A lower bound from an effective Hamiltonian: H₅⁻ on a triangular lattice with spacing 2.35 Å

H₅⁻, on the sites (0,1), (1,0), (1,1), (2,0), (2,1) of a triangular lattice (axes at 60°) with spacing 2.35 Å. We keep all 6 electrons, in 5 delocalized RHF/STO-6G orbitals, named by their main parts. Filled in the mean field: 1 = s(H1) + s(H2) + s(H3) + s(H4) + s(H5), 2 = s(H1) + s(H2) − s(H4) − s(H5), 3 = s(H1) − s(H2) + s(H3) − s(H4) + s(H5). Empty: 4 = s(H1) − s(H3) + s(H5), 5 = s(H1) − s(H2) + s(H4) − s(H5).
H = Σ h_pq E_pq + ½ Σ (pq|rs) (E_pq E_rs − δ_qr E_ps), where E_pq = a†_p↑ a_q↑ + a†_p↓ a_q↓. It is defined by these rounded integrals, in millihartree, with h_pq = h_qp and (pq|rs) = (qp|rs) = (rs|pq). Any others are small, and are set to zero.
h11 = −1345, h22 = −1204, h33 = −1258, h44 = −1220, h55 = −1199, h13 = 8, h14 = 91, h25 = 51, h34 = 53
(11|11) = 316, (11|22) = 282, (11|33) = 319, (11|44) = 330, (11|55) = 303, (22|22) = 355, (22|33) = 262, (22|44) = 311, (22|55) = 277, (33|33) = 357, (33|44) = 289, (33|55) = 360, (44|44) = 425, (44|55) = 230, (55|55) = 403
(12|12) = 119, (13|13) = 117, (14|14) = 116, (15|15) = 88, (23|23) = 66, (24|24) = 134, (25|25) = 100, (34|34) = 80, (35|35) = 166, (45|45) = 40
(11|13) = 11, (11|14) = −41, (11|25) = −13, (11|34) = −34, (22|13) = 28, (22|14) = 65, (22|25) = 59, (22|34) = 48, (33|13) = −47, (33|14) = −50, (33|25) = −66, (33|34) = −33, (44|13) = 106, (44|14) = −55, (44|25) = 58, (44|34) = −59, (55|13) = −100, (55|25) = −83, (55|34) = 13
(12|15) = −6, (12|23) = 28, (12|24) = 112, (12|35) = 104, (12|45) = 65, (13|14) = −18, (13|25) = 87, (13|34) = −31, (14|25) = 49, (14|34) = 95, (15|23) = 70, (15|24) = 42, (15|35) = −86, (15|45) = 16, (23|24) = 66, (23|35) = −41, (23|45) = 31, (24|35) = 55, (24|45) = 73, (25|34) = 27, (35|45) = 40

The aim is a lower bound on the lowest singlet level of one symmetry from a small matrix. The search is for the few configurations that have to be treated exactly. The exact low levels and their states were computed first, by diagonalization. No proof relies on them, but they were used to pose the problem, and help to choose the symmetry, where to start, which bounds to try or keep and when to stop. A ket such as |22ud0⟩ is the normalized, spin-adapted configuration with those occupations n1, n2, …, where u and d are single electrons that raise and lower the running spin by ½ (Condon–Shortley phases, creators in orbital order). Numbers are shown rounded, so 0.00 need not be exactly zero, and bounds are rounded outwards. Any number whose inputs aren't all shown comes from unrounded values, and a list of the lowest or largest may stop within a tie.

Setting up
Every term of H conserves the parity of n2 + n5. E₁ ≤ E₂ ≤ … are the levels of H on the 28 singlet configurations of 6 electrons with n2 + n5 even.
Measure energies from ⟨22200|H|22200⟩ = 2h11 + 2h22 + 2h33 + (11|11) + (22|22) + (33|33) + 4(11|22) + 4(11|33) + 4(22|33) − 2(12|12) − 2(13|13) − 2(23|23) = −2·1345 − 2·1204 − 2·1258 + 316 + 355 + 357 + 4·282 + 4·319 + 4·262 − 2·119 − 2·117 − 2·66 = −3738. The mean field of |22200⟩, F_pq = h_pq + Σ_r n_r [(pq|rr) − ½(pr|rq)], has F11 = −63, F22 = 54, F33 = 78, F44 = 310 and F55 = 327, with the rest at most 1 in size.
The lowest diagonal energies:
  |22200⟩ at 0
  ⟨22ud0|H|22ud0⟩ = F44 − F33 − (33|44) + 2(34|34) = 310 − 78 − 289 + 2·80 = 103
  |2udud⟩ at 106
  ⟨22002|H|22002⟩ = 2F55 − 2F33 + (33|33) + (55|55) − 4(33|55) + 2(35|35) = 2·327 − 2·78 + 357 + 403 − 4·360 + 2·166 = 150
  ⟨2u20d|H|2u20d⟩ = F55 − F22 − (22|55) + 2(25|25) = 327 − 54 − 277 + 2·100 = 196

Round 1
Gershgorin's theorem, with positive weights w, comes from a square (w_g c_f ± w_f c_g)² in the amplitudes of each two coupled configurations. Outside a chosen model space, it puts H above the diagonal matrix G_f = H_ff − R_f/w_f, with R_f = Σ |H_fg| w_g over the others outside. If the model space has m configurations, then by min-max level m + 1 is at least the lowest row G_f.
Take |22200⟩ as the model space. To reach a target t, start at w = 1 and keep raising each weight to the first whole number above R_f/(H_ff − t).
Take the target t = −1120, the best for the fold below of ten that were tried, each raised by bisection as far as limited weights allow. Seven rows fall short, the worst needing 1729/1435 = 1.2 for |ud2ud⟩, 1663/1436 = 1.2 for |20220⟩ and 2069/1689.5 = 1.2 for |udu2d⟩. The weights settle at 8 for |2udud⟩, |ud2ud⟩, |20220⟩, |uud2d⟩ and |udu2d⟩; 5 to 7 for 22 more. For example:
  |2udud⟩: 106 − (175·7 to |20ud2⟩ + 138.5·8 to |udu2d⟩ + 6893 to 20 others)/8 = −1047
Let i and j run over a model space, and on the span of the other configurations let H be at least a diagonal matrix with entries b_f > e. Completing the square in their amplitudes folds them into the effective Hamiltonian M_ij = H_ij − Σ_f H_if H_fj/(b_f − e) (Löwdin's partitioning). As H − e has no more negative eigenvalues than M − e, and M falls as e rises, level k is at least the lesser of e and M's k-th eigenvalue.
Fold into |22200⟩, with b_f = G_f and e = −1143. This e is a round value near the best one, which was found numerically. The largest terms:
  |22002⟩: coupling 166; H_ff = 150, b_f − e = 182
  |20220⟩: coupling 134; H_ff = 316, b_f − e = 102
  |u2d02⟩: coupling 122; H_ff = 406, b_f − e = 100
  |02220⟩: coupling 116; H_ff = 399, b_f − e = 97
Then:
  M11 = 0 − 134²/102 − 166²/182 − 122²/100 − … = −1144.803
So E₁ ≥ −1144.9.
A configuration with the coupling v to M's eigenvector costs the bound v²/(b_f − e), against a second-order estimate of v²/(H_ff − e). Moving it into the model space should save about the difference, but moving in a low configuration may instead raise every b_f.
Candidates:
  |2udud⟩: H_ff = 106, v = −82, cost 70, estimate 5.4
  |20220⟩: H_ff = 316, v = 134, cost 177, estimate 12
  |u2d02⟩: H_ff = 406, v = 121.6, cost 148, estimate 9.55
  |udu2d⟩: H_ff = 569.5, v = 0, cost 0, estimate 0
Moving in each one, with a new scan of the targets for each:
  |2udud⟩, with t = 0.2 H_ff − 1060: E₁ ≥ −1130
  |20220⟩, with t = −1040: E₁ ≥ −1086
  |u2d02⟩, with t = −1080: E₁ ≥ −1139
  |udu2d⟩, with t = −1020: E₁ ≥ −1095

Round 2
Take |22200⟩ and |20220⟩ as the model space.
Take the target t = −1040. Five rows fall short, the worst needing 1411/1146 = 1.2 for |2udud⟩, 1641/1355 = 1.2 for |ud2ud⟩ and 1931/1609.5 = 1.2 for |udu2d⟩. The weights settle at 8 for |2udud⟩, |ud2ud⟩, |uud2d⟩ and |udu2d⟩; 5 to 7 for 22 more. For example:
  |2udud⟩: 106 − (174.7·7 to |20ud2⟩ + 138.5·8 to |udu2d⟩ + 6824 to 19 others)/8 = −1038
Fold into |22200⟩ and |20220⟩, with b_f = G_f and e = −1086. The largest terms:
  |22002⟩: couplings 166, 0; H_ff = 150, b_f − e = 118
  |2u20d⟩: couplings −1.4, 103; H_ff = 196, b_f − e = 61
  |20022⟩: couplings 0, 166; H_ff = 318, b_f − e = 180
  |u2d02⟩: couplings 122, 0; H_ff = 406, b_f − e = 67
  |udu2d⟩: couplings 0, 138; H_ff = 569.5, b_f − e = 101
Then:
  M11 = 0 − 166²/118 − 122²/67 − 82²/48 − … = −1073.0
  M22 = 316 − 138²/101 − 103²/61 − 166²/180 − … = −1002.6
  M12 = 134 − 116·119/189 + 91·88/116 − 80·66/97 + … = 14.4
M's lower triangle:
  |22200⟩: −1073.0
  |20220⟩: 14.4, −1002.6
Its eigenvalues are −1075.8 and −999.8. So E₁ ≥ −1086.
The eigenvector for E₁ is (0.98, −0.19). Candidates:
  |22002⟩: H_ff = 150, v = 163, cost 225, estimate 21
  |2udud⟩: H_ff = 106, v = −82, cost 140, estimate 5.6
  |u2d02⟩: H_ff = 406, v = 119, cost 211, estimate 9.5
  |udu2d⟩: H_ff = 569.5, v = −26.6, cost 7.0, estimate 0.43
Moving in each pair, with a new scan of the targets for each:
  |22002⟩ and |2udud⟩, with t = −910: E₁ ≥ −1001
  |22002⟩ and |u2d02⟩, with t = −960: E₁ ≥ −1035
  |22002⟩ and |udu2d⟩, with t = −890: E₁ ≥ −974
  |2udud⟩ and |u2d02⟩, with t = −890: E₁ ≥ −1031
  |2udud⟩ and |udu2d⟩, with t = −880: E₁ ≥ −962
  |u2d02⟩ and |udu2d⟩, with t = −870: E₁ ≥ −985

Round 3
Take |22200⟩, |20220⟩, |2udud⟩ and |udu2d⟩ as the model space.
Take the target t = −880. Four rows fall short, the worst needing 1470/1195 = 1.2 for |ud2ud⟩, 1296/1230 = 1.1 for |u20d2⟩ and 1519/1250.5 = 1.2 for |uud2d⟩. The weights settle at 7 for |ud2ud⟩ and |uud2d⟩; 5 to 6 for 22 more. For example:
  |ud2ud⟩: 315 − (162.6·6 to |u02d2⟩ + 157·5 to |2uudd⟩ + 6243 to 17 others)/7 = −828
Fold into |22200⟩, |20220⟩, |2udud⟩ and |udu2d⟩, with b_f = G_f and e = −962. The largest terms:
  |22002⟩: couplings 166, 0, 7, 0; H_ff = 150, b_f − e = 86
  |2uudd⟩: couplings −48, −95, 104, −158; H_ff = 374, b_f − e = 168
  |20022⟩: couplings 0, 166, −82, 121; H_ff = 318, b_f − e = 223
  |u2d20⟩: couplings −134, −40, −57, −32; H_ff = 424, b_f − e = 101
  |ud2ud⟩: couplings −91, 88, 54.5, 116; H_ff = 315, b_f − e = 134
  |02220⟩: couplings 116, 119, 0, 121; H_ff = 399, b_f − e = 147
Then:
  M11 = 0 − 166²/86 − 134²/101 − 122²/149 − … = −913.9
  M22 = 316 − 121²/118 − 166²/223 − 119²/147 − … = −527.5
  M33 = 106 − 175²/174 − 168²/267 − 157²/248 − … = −573.4
  M44 = 569.5 − 146²/118 − 158²/168 − 157²/168 − … = −571.4
  M24 = 138 − 119·121/147 − 95·158/168 − 166·121/223 + … = −218.5
M's lower triangle:
  |22200⟩: −913.9
  |20220⟩: −41.2, −527.5
  |2udud⟩: −90.7, 19.76, −573.4
  |udu2d⟩: −75.2, −218.5, 125.63, −571.4
Its eigenvalues are −956.9, −807.4, −516.7 and −305.1. So E₁ ≥ −962.
The eigenvector for E₁ is (0.93, 0.22, 0.12, 0.27). Candidates:
  |22002⟩: H_ff = 150, v = 155, cost 280, estimate 22
  |u2d20⟩: H_ff = 424, v = −149, cost 220, estimate 16
  |ud2ud⟩: H_ff = 315, v = −28, cost 5.8, estimate 0.61
  |uud2d⟩: H_ff = 370.5, v = 40, cost 14, estimate 1.2
  |02220⟩: H_ff = 399, v = 166, cost 188, estimate 20
Moving in each pair, with a new scan of the targets for each, but keeping equal weights where they do nearly as well:
  |22002⟩ and |u2d20⟩, with t = −770: E₁ ≥ −895
  |22002⟩ and |ud2ud⟩, with t = −730: E₁ ≥ −911
  |22002⟩ and |uud2d⟩, with t = −700: E₁ ≥ −876
  |22002⟩ and |02220⟩, with t = −760: E₁ ≥ −882
  |u2d20⟩ and |ud2ud⟩, with equal weights: E₁ ≥ −983
  |u2d20⟩ and |uud2d⟩, with t = −750: E₁ ≥ −902
  |u2d20⟩ and |02220⟩, with t = −780: E₁ ≥ −917
  |ud2ud⟩ and |uud2d⟩, with t = −700: E₁ ≥ −869
  |ud2ud⟩ and |02220⟩, with equal weights: E₁ ≥ −973
  |uud2d⟩ and |02220⟩, with t = −740: E₁ ≥ −891

Round 4
Take |22200⟩, |20220⟩, |2udud⟩, |udu2d⟩, |ud2ud⟩ and |uud2d⟩ as the model space.
Take the target t = −700. Three rows fall short, needing 1073/850 = 1.3 for |22002⟩, 1229/1050 = 1.2 for |u20d2⟩ and 1175/1106 = 1.1 for |u2d02⟩. The weights settle at 8 for |22002⟩; 7 for |20ud2⟩, |u20d2⟩ and |u2d02⟩; 5 to 6 for 18 more. For example:
  |22002⟩: 150 − (134·6 to |20022⟩ + 117·6 to |02202⟩ + 5043 to 11 others)/8 = −669
Fold into |22200⟩, |20220⟩, |2udud⟩, |udu2d⟩, |ud2ud⟩ and |uud2d⟩, with b_f = G_f and e = −869. The largest terms:
  |22ud0⟩: couplings 0, −93, −168, 64, 111, 8.6; H_ff = 103, b_f − e = 249
  |2uudd⟩: couplings −48, −95, 104, −158, −157, 51.5; H_ff = 374, b_f − e = 251
  |2u02d⟩: couplings 0, −58, 6.4, 55, −22, −184; H_ff = 282, b_f − e = 204
  |20022⟩: couplings 0, 166, −82, 121, 0, −151; H_ff = 318, b_f − e = 189
  |u22d0⟩: couplings −1.4, −158, 135, −59, −105, 33; H_ff = 275, b_f − e = 300
  |uu2dd⟩: couplings −12, 73, 157, −73, −5.2, 84; H_ff = 435, b_f − e = 175
  |02220⟩: couplings 116, 119, 0, 121, 81, −151; H_ff = 399, b_f − e = 296
Then:
  M11 = 0 − 166²/200 − 122²/266 − 134²/344 − … = −408.5
  M22 = 316 − 166²/189 − 158²/300 − 122²/227 − … = −254.8
  M33 = 106 − 157²/175 − 168²/249 − 175²/314 − … = −453.1
  M44 = 569.5 − 157²/228 − 138²/178 − 158²/251 − … = −160.1
  M45 = 116 − 158·157/251 − 157·91/333 − 146·79/333 + … = −239.6
M's lower triangle:
  |22200⟩: −408.5
  |20220⟩: 21.4, −254.8
  |2udud⟩: −74.3, 16.4, −453.1
  |udu2d⟩: −63.8, 8.2, 157.4, −160.1
  |ud2ud⟩: −233.1, −97.1, 256.7, −239.6, −234.5
  |uud2d⟩: −9.86, 186.7, −252.6, 147.4, −97.3, −335.8
Its lowest eigenvalues are −865.6, −602.5, −347.0, −197.9 and −73.7. So E₁ ≥ −869.

A trial state for E₁
Let ψ be the normalized lowest state in a trial space of selected configurations, with the mean μ (an upper bound), the residual r = (H − μ)ψ and the variance σ² = |r|². Select |22200⟩, |20220⟩, |2udud⟩, |udu2d⟩, |ud2ud⟩ and |uud2d⟩. Then μ = −114.9 and σ² = 100000. Here ψ = 0.83|22200⟩ − 0.37|20220⟩ + 0.34|2udud⟩ + 0.20|ud2ud⟩ + 0.12|uud2d⟩ + 0.10|udu2d⟩.

Result
So E₁ lies in [−869, −114.9], a window of 754.1. Diagonalization gives E₁ = −352.6 and E₂ = −310 (computed).

A second case: H₅⁻ on a triangular lattice with spacing 0.85 Å

H₅⁻, on the sites (0,1), (1,0), (1,1), (2,0), (2,1) of a triangular lattice (axes at 60°) with spacing 0.85 Å. We keep all 6 electrons, in 5 delocalized RHF/STO-6G orbitals, named by their main parts. Filled in the mean field: 1 = s(H1) + s(H2) + s(H3) + s(H4) + s(H5), 2 = s(H1) + s(H2) − s(H4) − s(H5), 3 = s(H1) − s(H2) + s(H3) − s(H4) + s(H5). Empty: 4 = s(H1) − s(H3) + s(H5), 5 = s(H1) − s(H2) + s(H4) − s(H5).
Now H has these integrals:
h11 = −2867, h22 = −2257, h33 = −2094, h44 = −1678, h55 = −1477, h13 = 49, h14 = 264, h25 = 135, h34 = 104
(11|11) = 563, (11|22) = 500, (11|33) = 533, (11|44) = 570, (11|55) = 539, (22|22) = 527, (22|33) = 477, (22|44) = 529, (22|55) = 499, (33|33) = 547, (33|44) = 513, (33|55) = 561, (44|44) = 698, (44|55) = 481, (55|55) = 629
(12|12) = 129, (13|13) = 118, (14|14) = 97, (15|15) = 68, (23|23) = 65, (24|24) = 109, (25|25) = 97, (34|34) = 56, (35|35) = 150, (45|45) = 36
(11|13) = −11, (11|14) = −76, (11|25) = −34, (11|34) = −38, (22|13) = 26, (22|14) = 3, (22|25) = 22, (22|34) = 18, (33|13) = −47, (33|14) = −49, (33|25) = −50, (33|34) = −28, (44|13) = 85, (44|14) = −109, (44|25) = 39, (44|34) = −55, (55|13) = −90, (55|14) = −14, (55|25) = −87, (55|34) = −8
(12|15) = −20, (12|23) = 42, (12|24) = 101, (12|35) = 118, (12|45) = 44, (13|14) = −19, (13|25) = 92, (13|34) = −4, (14|25) = 18, (14|34) = 65, (15|23) = 51, (15|24) = 10, (15|35) = −57, (15|45) = 23, (23|24) = 55, (23|35) = 7, (23|45) = 42, (24|35) = 83, (24|45) = 53, (25|34) = 29, (35|45) = 27

The aim is a lower bound on the lowest singlet level of one symmetry from a small matrix. The search is for the few configurations that have to be treated exactly. Again the exact levels and states were used to pose the problem, and help to choose the symmetry, where to start, which bounds to try or keep and when to stop.

Setting up
Every term of H conserves the parity of n2 + n5. E₁ ≤ E₂ ≤ … are the levels of H on the 28 singlet configurations of 6 electrons with n2 + n5 even.
Measure energies from ⟨22200|H|22200⟩ = 2h11 + 2h22 + 2h33 + (11|11) + (22|22) + (33|33) + 4(11|22) + 4(11|33) + 4(22|33) − 2(12|12) − 2(13|13) − 2(23|23) = −2·2867 − 2·2257 − 2·2094 + 563 + 527 + 547 + 4·500 + 4·533 + 4·477 − 2·129 − 2·118 − 2·65 = −7383. The mean field of |22200⟩ has F11 = −485, F22 = 30, F33 = 290, F44 = 1284 and F55 = 1406, with the rest at most 2 in size.
The lowest diagonal energies:
  |22200⟩ at 0
  ⟨22ud0|H|22ud0⟩ = F44 − F33 − (33|44) + 2(34|34) = 1284 − 290 − 513 + 2·56 = 593
  ⟨2u20d|H|2u20d⟩ = F55 − F22 − (22|55) + 2(25|25) = 1406 − 30 − 499 + 2·97 = 1071
  |22020⟩ at 1293, |u22d0⟩ at 1393

Round 1
Take |22200⟩ as the model space.
Take the target t = 0.5 H_ff − 190, the best for the fold below of ten that were tried, each raised by bisection as far as limited weights allow. 11 rows fall short, the worst needing 901/486.5 = 1.9 for |22ud0⟩, 1185/836.5 = 1.4 for |22020⟩ and 1506/1107.5 = 1.4 for |20220⟩. The weights settle at 29 for |22ud0⟩; 22 for |22020⟩ and |20220⟩; 20 for |2udud⟩ and |2uudd⟩; 19 for |u22d0⟩; 5 to 18 for 21 more. For example:
  |22ud0⟩: 593 − (97·20 to |2udud⟩ + 78·22 to |20220⟩ + 10402 to 16 others)/29 = 108
Solving numerically puts the best energy e for the fold below near −118. For comparison, first take e = 0.
Fold into |22200⟩, with b_f = 0.5 H_ff − 190 and e = 0. The largest terms:
  |22002⟩: coupling 150; H_ff = 1464, b_f − e = 542
  |2uudd⟩: coupling −94; H_ff = 1743, b_f − e = 681.5
  |2udud⟩: coupling −112; H_ff = 1533, b_f − e = 576.5
  |20220⟩: coupling 109; H_ff = 1835, b_f − e = 727.5
Then:
  M11 = 0 − 150²/542 − 112²/576.5 − 109²/727.5 − … = −139.5
So E₁ ≥ −139.5. As e falls from 0, M rises at the rate Σ H_1f²/(b_f − e)² = 0.21 at first, so the two meet below −139.5/1.21 = −115, rounded up.
Fold into |22200⟩, with b_f = 0.5 H_ff − 190 and e = −118. The largest terms:
  |22002⟩: coupling 150; H_ff = 1464, b_f − e = 660
  |2uudd⟩: coupling −94; H_ff = 1743, b_f − e = 799.5
  |2udud⟩: coupling −112; H_ff = 1533, b_f − e = 694.5
  |20220⟩: coupling 109; H_ff = 1835, b_f − e = 845.5
Then:
  M11 = 0 − 150²/660 − 112²/694.5 − 109²/845.5 − … = −118.4
So E₁ ≥ −118.4.
Candidates:
  |22ud0⟩: H_ff = 593, v = 0, cost 0, estimate 0
  |22002⟩: H_ff = 1464, v = 150, cost 34, estimate 14
  |2udud⟩: H_ff = 1533, v = −112, cost 18, estimate 7.6
  |20220⟩: H_ff = 1835, v = 109, cost 14, estimate 6.1
Moving in each pair, with a new scan of the targets for each:
  |22ud0⟩ and |22002⟩, with t = 0.4 H_ff + 130: E₁ ≥ −86.8
  |22ud0⟩ and |2udud⟩, with t = 0.3 H_ff + 350: E₁ ≥ −92.5
  |22ud0⟩ and |20220⟩, with t = 0.3 H_ff + 380: E₁ ≥ −87.5
  |22002⟩ and |2udud⟩, with t = 0.6 H_ff − 280: E₁ ≥ −81.3
  |22002⟩ and |20220⟩, with t = 0.6 H_ff − 250: E₁ ≥ −78.2
  |2udud⟩ and |20220⟩, with t = 0.5 H_ff − 20: E₁ ≥ −85.0

Round 2
Take |22200⟩, |22002⟩ and |20220⟩ as the model space.
Take the target t = 0.6 H_ff − 250. 10 rows fall short, the worst needing 785/487 = 1.6 for |22ud0⟩, 1084/767 = 1.4 for |22020⟩ and 1166/863 = 1.4 for |2udud⟩. The weights settle at 32 for |22ud0⟩; 28 for |22020⟩; 27 for |2udud⟩; 23 for |udu2d⟩; 7 to 22 for 21 more. For example:
  |22ud0⟩: 593 − (97·27 to |2udud⟩ + 101·21 to |ud2ud⟩ + 10677 to 14 others)/32 = 111
Fold into |22200⟩, |22002⟩ and |20220⟩, with b_f = 0.6 H_ff − 250 and e = −78.2. The largest terms:
  |22ud0⟩: couplings 0, 38, −78; H_ff = 593, b_f − e = 184
  |2uudd⟩: couplings −94, −144, −144; H_ff = 1743, b_f − e = 874
  |20022⟩: couplings 0, 109, 150; H_ff = 3187, b_f − e = 1740
  |u22d0⟩: couplings −1.4, 0, −143; H_ff = 1393, b_f − e = 664
  |udu2d⟩: couplings 0, 0, 185; H_ff = 3132, b_f − e = 1707
Then:
  M11 = 0 − 112²/748 − 94²/874 − 97²/1092 − … = −63.9
  M22 = 1464 − 144²/874 − 106²/1211 − 118²/1601 − … = 1385.2
  M33 = 1835 − 78²/184 − 143²/664 − 144²/874 − … = 1663.0
  M13 = 109 − 94·144/874 − 97·129/1456 − 56·65/604 + … = 72.1
  M12 = 150 − 94·144/874 + 81·106/1211 − 97·65/1092 + … = 127.8
M's lower triangle:
  |22200⟩: −63.9
  |22002⟩: 127.8, 1385.24
  |20220⟩: 72.1, −18.6, 1662.96
Its eigenvalues are −78.2, 1395.9 and 1666.6. So E₁ ≥ −78.2.
The eigenvector for E₁ is (1.00, −0.09, −0.04). Candidates:
  |22ud0⟩: H_ff = 593, v = −0.06, cost 0.000, estimate 0.000
  |2udud⟩: H_ff = 1533, v = −111.6, cost 17, estimate 7.7
  |20202⟩: H_ff = 2106, v = 89.3, cost 7.3, estimate 3.7
  |u2d20⟩: H_ff = 2099, v = −89, cost 7.3, estimate 3.6
Moving in each pair, with a new scan of the targets for each:
  |22ud0⟩ and |2udud⟩, with t = 0.5 H_ff + 110: E₁ ≥ −65.0
  |22ud0⟩ and |20202⟩, with t = 0.4 H_ff + 250: E₁ ≥ −70.1
  |22ud0⟩ and |u2d20⟩, with t = 0.4 H_ff + 280: E₁ ≥ −71.5
  |2udud⟩ and |20202⟩, with t = 0.6 H_ff − 150: E₁ ≥ −64.2
  |2udud⟩ and |u2d20⟩, with t = 0.6 H_ff − 100: E₁ ≥ −65.6
  |20202⟩ and |u2d20⟩, with t = 0.6 H_ff − 170: E₁ ≥ −73.4

Round 3
Take |22200⟩, |22002⟩, |20220⟩, |2udud⟩ and |20202⟩ as the model space.
Take the target t = 0.6 H_ff − 150. Nine rows fall short, the worst needing 688/387 = 1.8 for |22ud0⟩, 1029/667 = 1.5 for |22020⟩ and 1890/1403 = 1.3 for |udu2d⟩. The weights settle at 30 for |22ud0⟩; 29 for |22020⟩; 22 for |u2d20⟩; 21 for |udu2d⟩; 19 for |2uudd⟩; 6 to 18 for 18 more. For example:
  |22ud0⟩: 593 − (101·18 to |ud2ud⟩ + 97·13 to |20ud2⟩ + 8423 to 13 others)/30 = 210
Fold into |22200⟩, |22002⟩, |20220⟩, |2udud⟩ and |20202⟩, with b_f = 0.6 H_ff − 150 and e = −64.2. The largest terms:
  |22ud0⟩: couplings 0, 38, −78, −97, 0; H_ff = 593, b_f − e = 270
  |2u20d⟩: couplings 2.8, −9.9, 75, 38, −151; H_ff = 1071, b_f − e = 557
  |2uudd⟩: couplings −94, −144, −144, 92, 50; H_ff = 1743, b_f − e = 960
  |20022⟩: couplings 0, 109, 150, −112, 56; H_ff = 3187, b_f − e = 1826
  |u22d0⟩: couplings −1.4, 0, −143, 148, 0; H_ff = 1393, b_f − e = 750
  |udu2d⟩: couplings 0, 0, 185, −116.5, 0; H_ff = 3132, b_f − e = 1793
Then:
  M11 = 0 − 94²/960 − 92²/1174 − 97²/1542 − … = −35.5
  M22 = 1464 − 144²/960 − 106²/1297 − 118²/1687 − … = 1396.3
  M33 = 1835 − 143²/750 − 78²/270 − 144²/960 − … = 1686.3
  M44 = 1533 − 97²/270 − 148²/750 − 92²/960 − … = 1416.7
  M13 = 109 − 94·144/960 − 97·129/1542 − 56·65/690 + … = 78.1
M's lower triangle:
  |22200⟩: −35.5
  |22002⟩: 135.0, 1396.3
  |20220⟩: 78.1, −18.9, 1686.3
  |2udud⟩: −105.2, 23.57, 17.6, 1416.67
  |20202⟩: 102.3, 54.4, 56.43, 62.72, 2033.474
Its eigenvalues are −64.2, 1398.1, 1422.5, 1681.4 and 2059.45. So E₁ ≥ −64.2.
The eigenvector for E₁ is (0.99, −0.09, −0.04, 0.07, −0.05). Candidates:
  |22ud0⟩: H_ff = 593, v = −7.24, cost 0.19, estimate 0.080
  |22020⟩: H_ff = 1293, v = 53, cost 4.1, estimate 2.1
  |u2d20⟩: H_ff = 2099, v = −92, cost 7.2, estimate 3.9
  |u2d02⟩: H_ff = 2305, v = 88, cost 6.0, estimate 3.3
  |02220⟩: H_ff = 2713, v = 90, cost 5.3, estimate 2.9
Moving in each pair, with a new scan of the targets for each, but keeping equal weights where they do nearly as well:
  |22ud0⟩ and |22020⟩, with t = 0.5 H_ff + 240: E₁ ≥ −60.1
  |22ud0⟩ and |u2d20⟩, with t = 0.5 H_ff + 220: E₁ ≥ −60.8
  |22ud0⟩ and |u2d02⟩, with t = 0.5 H_ff + 160: E₁ ≥ −59.8
  |22ud0⟩ and |02220⟩, with t = 0.5 H_ff + 190: E₁ ≥ −59.4
  |22020⟩ and |u2d20⟩, with equal weights: E₁ ≥ −59.7
  |22020⟩ and |u2d02⟩, with t = 0.7 H_ff − 230: E₁ ≥ −59.2
  |22020⟩ and |02220⟩, with t = 0.7 H_ff − 230: E₁ ≥ −60.4
  |u2d20⟩ and |u2d02⟩, with t = 0.6 H_ff − 40: E₁ ≥ −60.1
  |u2d20⟩ and |02220⟩, with t = 0.6 H_ff − 40: E₁ ≥ −59.2
  |u2d02⟩ and |02220⟩, with t = 0.6 H_ff − 70: E₁ ≥ −59.0

Round 4
Take |22200⟩, |22002⟩, |20220⟩, |2udud⟩, |20202⟩, |u2d02⟩ and |02220⟩ as the model space.
Take the target t = 0.6 H_ff − 70. Nine rows fall short, the worst needing 638/307 = 2.1 for |22ud0⟩, 911/587 = 1.6 for |22020⟩ and 1708/1323 = 1.3 for |udu2d⟩. The weights settle at 28 for |22ud0⟩; 22 for |22020⟩; 17 for |2uudd⟩; 16 for |u2d20⟩; 15 for |u22d0⟩, |ud2ud⟩ and |udu2d⟩; 4 to 14 for 14 more. For example:
  |22ud0⟩: 593 − (101·15 to |ud2ud⟩ + 97·10 to |20ud2⟩ + 5993 to 11 others)/28 = 290
Fold into |22200⟩, |22002⟩, |20220⟩, |2udud⟩, |20202⟩, |u2d02⟩ and |02220⟩, with b_f = 0.6 H_ff − 70 and e = −59. The largest terms:
  |22ud0⟩: couplings 0, 38, −78, −97, 0, −23, 27; H_ff = 593, b_f − e = 345
  |2u20d⟩: couplings 2.8, −9.9, 75, 38, −151, 169, 0; H_ff = 1071, b_f − e = 632
  |2uudd⟩: couplings −94, −144, −144, 92, 50, 12, 0; H_ff = 1743, b_f − e = 1035
  |u22d0⟩: couplings −1.4, 0, −143, 148, 0, −27, −48; H_ff = 1393, b_f − e = 825
  |u2d20⟩: couplings −92, 0, −59, −49, 0, 36, 165; H_ff = 2099, b_f − e = 1248
  |udu2d⟩: couplings 0, 0, 185, −116.5, 0, 37, 144; H_ff = 3132, b_f − e = 1868
  |02202⟩: couplings 68, 118, 0, 0, 129, −157, 36; H_ff = 2954, b_f − e = 1761
Then:
  M11 = 0 − 94²/1035 − 92²/1248 − 56²/765 − … = −22.7
  M22 = 1464 − 144²/1035 − 118²/1761 − 109²/1901 − … = 1409.2
  M33 = 1835 − 143²/825 − 144²/1035 − 185²/1868 − … = 1709.9
  M44 = 1533 − 97²/345 − 148²/825 − 92²/1035 − … = 1432.2
  M56 = −59.4 + 151·169/632 + 129·157/1761 + 92·109/2351 + … = −6.5
M's lower triangle:
  |22200⟩: −22.7
  |22002⟩: 129.9, 1409.2
  |20220⟩: 88.0, −19.4, 1709.88
  |2udud⟩: −108.7, 24.3, 20.8, 1432.2
  |20202⟩: 98.3, 59.5, 53.8, 64.2, 2042.3
  |u2d02⟩: 88.6, −85.9, −39.4, −52.9, −6.5, 2212.8
  |02220⟩: 100.2, −17.6, 113.8, 24.0, −10.3, −5.1, 2618.4
Its lowest eigenvalues are −59.0, 1404.5, 1430.6, 1689.7 and 2065.9. So E₁ ≥ −59.

A trial state for E₁
Select |22200⟩, |22002⟩, |20220⟩, |2udud⟩, |20202⟩, |u2d02⟩ and |02220⟩. Then μ = −39.6 and σ² = 22800. Here ψ = 0.99|22200⟩ − 0.10|22002⟩ + 0.07|2udud⟩ − 0.05|20220⟩ − 0.04|20202⟩ − 0.04|u2d02⟩ − 0.03|02220⟩.
The largest |r| are 98 on |u2d20⟩, 67 on |2uudd⟩ and 55 on |02202⟩. Add all above 30, and then any whose new residuals are above it, which takes the trial space from seven to 13 configurations. Then μ = −51.59 and σ² = 1820.

Result
So E₁ lies in [−59, −51.5], a window of 7.5. Diagonalization gives E₁ = −52.22 and E₂ = 545 (computed).